Three different atoms in a one-dimensional trap

Atoms A, B and C of masses 6, 1 and 1 move on a continuous line, each in a harmonic trap with ħ = ω = 1. Pairs repel by gδ(x − x′), with g(AB) = 5, g(AC) = 2 and g(BC) = 5. E is the lowest level of odd parity of the internal motion, without the centre of mass's ½.

Bounds are rounded outwards (lower ones down, upper ones up). Gaps come from the printed numbers.

In mass-scaled coordinates this is a plane oscillator, where a pair of reduced mass μ makes a δ line of strength γ = g√μ: 5√(6/7) = 4.6291 for AB, 2√(6/7) = 1.8516 for AC and 5√(1/2) = 3.5355 for BC. Each ordering fills a wedge of angle φ, with cos²φ = (6/7) × (6/7)/6² = 1/49 (81.79°) for BAC, cos²φ = (6/7) × (1/2)/1² = 3/7 (49.11°) for ABC and cos²φ = (6/7) × (1/2)/1² = 3/7 (49.11°) for ACB. Free levels are 2, 2, 4, 4, 4, 4, 6, 6, …, and hard cores on all three pairs give 1 + 180°/81.79° in BAC, so 2 ≤ E ≤ 3.201.

In the free states with (1, 0) and (0, 1) quanta along and across AB, √π V = 4.6291 × [[1, 0], [0, 0]] + 1.8516 × [[1/49, 0.1414], [0.1414, 48/49]] + 3.5355 × [[3/7, −0.4949], [−0.4949, 4/7]] ≈ [[6.182, −1.488], [−1.488, 3.834]], with eigenvalues 3.113 and 6.903, so first order estimates 2 + 3.113/√π = 3.756, beyond even the hard-core value.

Weinstein weakens each line by letting it act on only n Hermite modes. With G their free resolvent, each negative eigenvalue of 1/γ + G(ε) is a level lifted above ε. Take ε = 2.78 and the mode x exp(−x²/2), which leaves 1.28 for the motion across. On one line G = Γ(−0.39)/2Γ(0.11) = −0.21833. Between lines whose directions differ by θ, √π G = Σⱼ C(2j, j) 4⁻ʲ cos²ʲ⁻¹θ (cos²θ − 2j sin²θ)/(2j + 2 − ε):
AB and AC, θ = 81.79°: √(1/49) × [−1/0.78 − (95/98)/1.22 − (573/19208)/3.22 − 0.000762/5.22 − 1.82×10⁻⁵/7.22 + …], so the whole series gives G = −0.16813
AB and BC, θ = 49.11°: √(3/7) × [−1/0.78 − (5/14)/1.22 − (117/392)/3.22 − (135/784)/5.22 − 0.0892/7.22 + …], so G = −0.63554
AC and BC, θ = 180° − 49.11°: −√(3/7) × [−1/0.78 − (5/14)/1.22 − (117/392)/3.22 − (135/784)/5.22 − 0.0892/7.22 + …], so G = 0.63554.
On AB, AC and BC, 1/γ + G = [[0.21602 − 0.21833, −0.16813, −0.63554], [−0.16813, 0.54006 − 0.21833, 0.63554], [−0.63554, 0.63554, 0.28284 − 0.21833]], with eigenvalues −0.728, −0.0061 and 1.12. Of two free levels under 2.78, none can stay, so E ≥ 2.78. At 2.83, [[0.053, −0.165, −0.612], [−0.165, 0.377, 0.612], [−0.612, 0.612, 0.120]] lifts one of two, too few.

Rayleigh–Ritz with polynomials in each wedge's polar coordinates gives upper bounds. Gaps are relative to the shift from 2, about 0.788.
n | trial functions | lower | upper | gap | time
1 | 6 | 2.78 | 2.99 | 27% | 0.10 s
2 | 18 | 2.7878 | 2.7918 | 0.51% | 0.11 s
4 | 60 | 2.788205 | 2.788286 | 0.010% | 0.13 s
8 | 126 | 2.788264 | 2.788279 | 0.0019% | 0.22 s
16 | 270 | 2.7882753 | 2.7882782 | 0.00037% | 0.45 s
32 | 432 | 2.78827753 | 2.78827811 | 7.4×10⁻⁵% | 1.1 s
So 2.78827753 ≤ E ≤ 2.78827811. Eight modes give 2.209 without AB (whose trial ⟨V⟩ is 0.086), 2.253 without AC (whose trial ⟨V⟩ is 0.219) and 2.514 without BC (whose trial ⟨V⟩ is 0.008).

The same methods enclose the other low levels of this symmetry.
level | free | bounds (lower at n = 8) | all cores hard
second | 2 | [3.673404, 3.673491] | 1 + 180°/49.11° ≈ 4.665 in ABC
third | 4 | [4.356655, 4.356659] | 1 + 180°/49.11° ≈ 4.665 in ACB
fourth | 4 | [4.733293, 4.733338] | 3 + 180°/81.79° ≈ 5.201 in BAC
fifth | 4 | [5.019627, 5.019629] | 1 + 360°/81.79° ≈ 5.402 in BAC
sixth | 4 | [5.56712, 5.56752] | 3 + 180°/49.11° ≈ 6.665 in ABC

Scaling all couplings:
g(AB), g(AC), g(BC) | lower at n = 16 | upper
0.5, 0.2, 0.5 | 2.1582779 | 2.1582781
2.5, 1, 2.5 | 2.5557779 | 2.5557792
10, 4, 10 | 2.9714404 | 2.9714445
50, 20, 50 | 3.1528802 | 3.1528851